Electrons at fillings 1/9, 3/10 and 1/2 of graphene's N = 1 Landau level, near a weaker dielectric

Spin-polarized electrons on the infinite plane are confined to graphene's N = 1 Landau level, with ν particles per flux quantum. Lengths are in magnetic lengths ℓ, and energies in e²/ℓ. A half-space with 0.25 times the host's permittivity begins at distance 1, which gives each unit charge an image 0.6. The pair potential is v(r) = 1/r + 0.6/√(r² + 4), with transform v̂(k) = 2π(1 + 0.6 exp(−2k))/k. The level's form factor is F = 1 − (1/4)x, with x = k². We bound ε, the least interaction energy per particle less the uniform mean field, in this projected model.

Bounds are rounded outwards: lower ones and their terms down, and upper ones (the trial states' energies) up. Gaps and percentages come from the printed numbers.

The guiding centres Rⱼ have a structure factor s = ⟨|Σⱼ exp(ik·Rⱼ)|²⟩/N ≥ 0, averaged over angles and without the mean density's peak. Write x = k² and [f] = ∫s f exp(−x/2) dx. A particle has on average aₘ = 2ν − 2(−1)ᵐ + [Lₘ] ≥ 0 partners of relative angular momentum m, with Laguerre's Lₘ(x). The statistics make aₘ = 0 for even m. With U = (1 − (1/4)x)² v̂/(4π), ε = ε₀ + [U]/2, where ε₀ = −½∫U exp(−x/2) dx = −0.54344, rounded down. Since s ≥ 0, any W ≤ U has [W] ≤ [U]. A certificate is a W whose moment the constraints bound from below. Interval arithmetic proves each inequality for all x > 0.

Those are the pair constraints. For three-fermion operators O, ⟨O†O + OO†⟩ ≥ 0 gives matrix conditions on the same unknowns. T2 is for a pair with odd m and a hole with angular momentum j about it, up to some m + j. Its diagonal is aₘ/4 + [ψ] ≥ 1, where ψ = 2(i!/(i + l)!) xˡ Lᵢ⁽ˡ⁾(x)² exp(−x/2), i = min(m, j) and l = |m − j|. T1 is for three particles, up to some total angular momentum, and starts with 3a₁ + a₃ ≥ 16 − 16/(3ν).

ν = 1/9.
W = 0.4067L₀ + 0.2179L₁ + 0.114L₂ + 0.0479L₃ + 0.0194L₄ + 0.0072L₅ = 0.8131 − 0.7032x + 0.4461x²/2 − 0.1975x³/6 + 0.0554x⁴/24 − 0.0072x⁵/120 ≤ U

x | 0.5 | 1.1 | 2 | 4.9 | 7 | 12.9
U | 0.6203 | 0.2690 | 0.0915 | 0.0115 | 0.1066 | 0.6895
W | 0.5133 | 0.2689 | 0.0706 | 0.0115 | 0.0636 | 0.6869

So [W] = 0.5342 − 1.6262ν + 0.2179a₁ + 0.0479a₃ + 0.0072a₅, and ε ≥ −0.54344 + 0.17675 = −0.36669.

ν = 3/10. Use T2 for m = 1 and j = 2, with ψ = x(2 − x)² exp(−x/2). The optimum with pair constraints alone violates it, with a₁/4 + [ψ] = 0.909.
W = 0.2461L₀ + 0.114625L₁ + 0.0392L₂ + 0.0037L₃ + 0.0209ψ = 0.403625 − 0.204125x + 0.0503x²/2 − 0.0037x³/6 + 0.0209ψ ≤ U

x | 0.5 | 1 | 2.2 | 4 | 6.4 | 12.6
U | 0.6203 | 0.3041 | 0.0704 | 0 | 0.0714 | 0.6514
W | 0.3261 | 0.2367 | 0.0703 | −0.0047 | 0.0713 | 0.6452

So [W] = 0.35485 − 0.80725ν + 0.1094a₁ + 0.0037a₃ + 0.0209(a₁/4 + [ψ] − 1), and ε ≥ −0.54344 + 0.05633 = −0.48711.

ν = 1/2. Use T2 for m = 1 and j = 4, with ψ = (1/12)x³(4 − x)² exp(−x/2). The optimum with pair constraints alone violates it, with a₁/4 + [ψ] = 0.578.
W = 0.344L₀ + 0.20125L₁ + 0.0826L₂ + 0.0632L₃ + 0.0218L₄ − 0.0025L₆ + 0.0466ψ = 0.71035 − 0.62825x + 0.3655x²/2 − 0.1004x³/6 − 0.0157x⁴/24 + 0.015x⁵/120 − 0.0025x⁶/720 + 0.0466ψ ≤ U

x | 0.5 | 1 | 2.4 | 5 | 7 | 10 | 18.9
U | 0.6203 | 0.3041 | 0.0530 | 0.0141 | 0.1066 | 0.3561 | 1.596
W | 0.4444 | 0.2688 | 0.0528 | 0.0135 | 0.0115 | −0.6024 | 1.322

So [W] ≥ 0.0362 + 0.0466(a₁/4 + [ψ] − 1) + 0.0632(3a₁ + a₃ − 16/3), and ε ≥ −0.5435 + 0.0181 = −0.5254.

Upper bounds come from Hartree–Fock states. Uniform occupation gives νε₀, and each density wave adds its direct energy less its exchange. One crystal that converged poorly is left out.

State | ν = 1/9 | ν = 3/10 | ν = 1/2
uniform occupation | −0.0603 | −0.1630 | −0.271
stripes | −0.2844 (period 6.5) | −0.3991 (period 4.5) | −0.451 (period 4.2)
triangular Wigner crystal | −0.3376 | −0.4438 | −0.466
triangular crystal of 2-particle bubbles | −0.1723 | −0.3829 | −0.457
triangular crystal of 3-particle bubbles | – | – | −0.437

Optimized lower bounds follow, first from the pair constraints up to a given m, and last with one group of them left out.

Constraints | ν = 1/9 | ν = 3/10 | ν = 1/2 | Time
s ≥ 0 alone | −0.5435 | −0.5435 | −0.544 | –
m ≤ 1 | −0.4851 | −0.5262 | −0.544 | 0.04 s
m ≤ 3 | −0.3922 | −0.4899 | −0.544 | 0.05 s
m ≤ 5 | −0.3667 | −0.4891 | −0.544 | 0.06 s
m ≤ 7 | −0.3554 | −0.4884 | −0.540 | 0.08 s
m ≤ 11 | −0.3478 | −0.4881 | −0.539 | 0.09 s
m ≤ 15 | −0.3468 | −0.4879 | −0.539 | 0.1 s
m ≤ 19 | −0.3468 | −0.4878 | −0.539 | 0.1 s
pairs and T1 to 15 | −0.3468 | −0.4878 | −0.519 | 0.2 s
pairs and T2 to 4 | −0.3468 | −0.4865 | −0.537 | 0.2 s
pairs and T2 to 10 | −0.3468 | −0.4795 | −0.514 | 0.4 s
pairs and T1 to 15 and T2 to 16 | −0.3468 | −0.4763 | −0.512 | 1.5 s
m ≤ 19 without the statistics' zeros | −0.3468 | −0.4884 | −0.542 | –
m ≤ 19 without aₘ ≥ 0 | −0.5355 | −0.5372 | −0.539 | –

With gaps relative to the best trial state's gain over uniform occupation:
At ν = 1/9, −0.3468 ≤ ε ≤ −0.3376 (3.3%); T1 and T2 add nothing visible to the pair constraints.
At ν = 3/10, −0.4763 ≤ ε ≤ −0.4438 (12%); T1 and T2 close 26% of the gap that pairs leave.
At ν = 1/2, −0.512 ≤ ε ≤ −0.466 (24%); T1 and T2 close 37% of the gap that pairs leave.

The first amplitudes at the relaxations' optima are uncertified, and 0 means under 0.0005.

m | 1 | 3 | 5 | 7
pseudopotential Vₘ | 0.672 | 0.436 | 0.344 | 0.294
ν = 1/9: aₘ with pair constraints | 0 | 0 | 0 | 0
with T1 and T2 | 0 | 0 | 0 | 0
in the best trial state | 0 | 0.0007 | 0.01 | 0.06
ν = 3/10: aₘ with pair constraints | 0 | 0 | 3.73 | 2.56
with T1 and T2 | 0 | 0.83 | 2.46 | 1.27
in the best trial state | 0.17 | 1.05 | 1.92 | 1.68
ν = 1/2: aₘ with pair constraints | 0.17 | 4.61 | 1.64 | 0
with T1 and T2 | 0.71 | 3.20 | 2.04 | 1.28
in the best trial state | 1.18 | 2.57 | 1.99 | 1.50